Partition function of an Ising spin glass on a prism over a 7-gon

Spins σ = ±1 on sites a to n have H = −ΣJσσ′ over 21 bonds.
J = 1: ah, ef, el, fg, fm, gn, hn, ij, jk
J = −1: ab, bc, cd, lm, mn
J = 3: ag, dk, kl
J = −3: bi, cj, de, hi
Bound ln Z at kT = 3.

Bounds are rounded outwards (lower ones down, upper ones up), and the gaps between them come from the printed numbers.

As a trial state, keep only the tree ag, bi, cj, de, dk, ef, fg, gn, hi, hn, jk, kl, lm. Correlations multiply along it, with t₁ = tanh(1/3) = 0.3215 and t₃ = tanh(1) = 0.7616, so the other bonds' J⟨σσ⟩ are: ab via gnhi, −t₁²t₃³; ah via gn, t₁²t₃; bc via ihngfedkj, −t₁⁵t₃⁵; cd via jk, t₁t₃²; el via dk, −t₃³; fm via edkl, t₁²t₃³; ij via hngfedk, t₁⁵t₃³; mn via lkdefg, −t₁⁴t₃³. Gibbs–Bogoliubov adds (t₁²t₃ + t₁t₃² − t₃³ − t₁⁴t₃³ + t₁⁵t₃³ − t₁⁵t₃⁵)/T to 14 ln 2 + 7 ln cosh(1) + 6 ln cosh(1/3), so ln Z ≥ 13.007. Retuning the tree's correlations gives 13.042, with jk moving most, to 0.49.

If a random tree contains each bond with probability ρ, then H is the mean of tree models with couplings J/ρ, and convexity bounds ln Z from above. With the two trees
ab, bc, bi, cj, de, ef, el, gn, hi, hn, jk, kl, lm
ag, ah, bi, cd, cj, de, dk, fg, fm, hi, ij, kl, mn
equally likely, ln Z ≤ 14 ln 2 + 7 ln cosh(2/3) + ln cosh(2) + 5 ln cosh(1) ≤ 14.651. Weighting all spanning trees by Π|J| makes ρ = |J| times the effective resistance: it runs from about 0.41 on el to about 0.84 on ag. The unrounded values give 14.701.

Any n sites can hold Σρ ≤ n − 1, and within that limit the best ρ evens out |J|/ρ. Taking the densest part each time, and then contracting it, gives the bonds among d, e, k, l, with Σ|J| = 10 for three tree bonds; then bi, hi, with Σ|J| = 6 for two tree bonds; then ag, with Σ|J| = 3 for one tree bond; then cj, with Σ|J| = 3 for one tree bond; then the rest, with Σ|J| = 13 for six tree bonds. So ln Z ≤ 14 ln 2 + 3 ln cosh(10/9) + 4 ln cosh(1) + 6 ln cosh(13/18) ≤ 14.447, whatever the signs.

Splitting Z by the relative signs of some spins merges them into one, which feels the sum of their fields. Each line bounds one branch's ln Z with its own best ρ, after any constant ΣJσσ′/T among the merged spins.
d = l: field −c − 2e + 6k − m; 13 ln 2 + ln cosh(2) + 4 ln cosh(1) + 7 ln cosh(5/7) ≤ 13.723
d = −l: field −c − 4e + m; 13 ln 2 + ln cosh(4/3) + 4 ln cosh(1) + 6 ln cosh(2/3) + ln cosh(1/3) ≤ 12.753
d = l = f: field −c − e + g + 6k; 12 ln 2 + ln cosh(2) + 4 ln cosh(1) + 3 ln cosh(7/9) + ln cosh(2/3) + 2 ln cosh(1/3) ≤ 12.5229
d = l = −f: field −c − 3e − g + 6k − 2m; 12 ln 2 + ln cosh(2) + 5 ln cosh(1) + 5 ln cosh(4/5) ≤ 13.2655
d = −l = f: field −c − 3e + g + 2m; 12 ln 2 + 5 ln cosh(1) + 5 ln cosh(11/15) + ln cosh(1/3) ≤ 11.7801
d = −l = −f: field −c − 5e − g; 12 ln 2 + ln cosh(5/3) + 4 ln cosh(1) + 4 ln cosh(2/3) + 2 ln cosh(1/3) ≤ 12.0006
The table sums Z over these branches and those of further splits, giving each its own retuned tree for the lower bound. The spins are picked greedily for the upper bound, in an untimed search. Gaps are relative to ln Z − 14 ln 2, which by enumeration is 3.581.
spins merged | ln Z ≥ | ln Z ≤ | gap | time
dl | 13.088 | 14.045 | 27% | 0.2 s
dlf | 13.129 | 13.951 | 23% | 0.3 s
dlfn | 13.183 | 13.886 | 20% | 0.5 s
dlfna | 13.196 | 13.870 | 19% | 0.6 s
dlfnai | 13.261 | 13.699 | 12% | 1 s
dlfnaic | 13.283 | 13.388 | 2.9% | 1 s
dlfnaicj | 13.284 | 13.285 | 0.028% | 0.4 s

Of seven rings of 4 bonds, abih, bcji, delk, efml and fgnm are frustrated. Enumeration gives the levels −27 (×6), −25 (×12), −23 (×30), −21 (×88), … and ln Z = 13.285. Bethe's choice ρ = 1 gives 13.504, which the bounds already show to be too high. At other temperatures, without branching, ln Z is bounded as follows.
T | tree ≥ | exact | reweighted ≤
12 | 9.94 | 9.97 | 10.04
6 | 10.62 | 10.72 | 11.01
3/2 | 20.32 | 20.65 | 24.46
3/4 | 37.58 | 37.95 | 47.39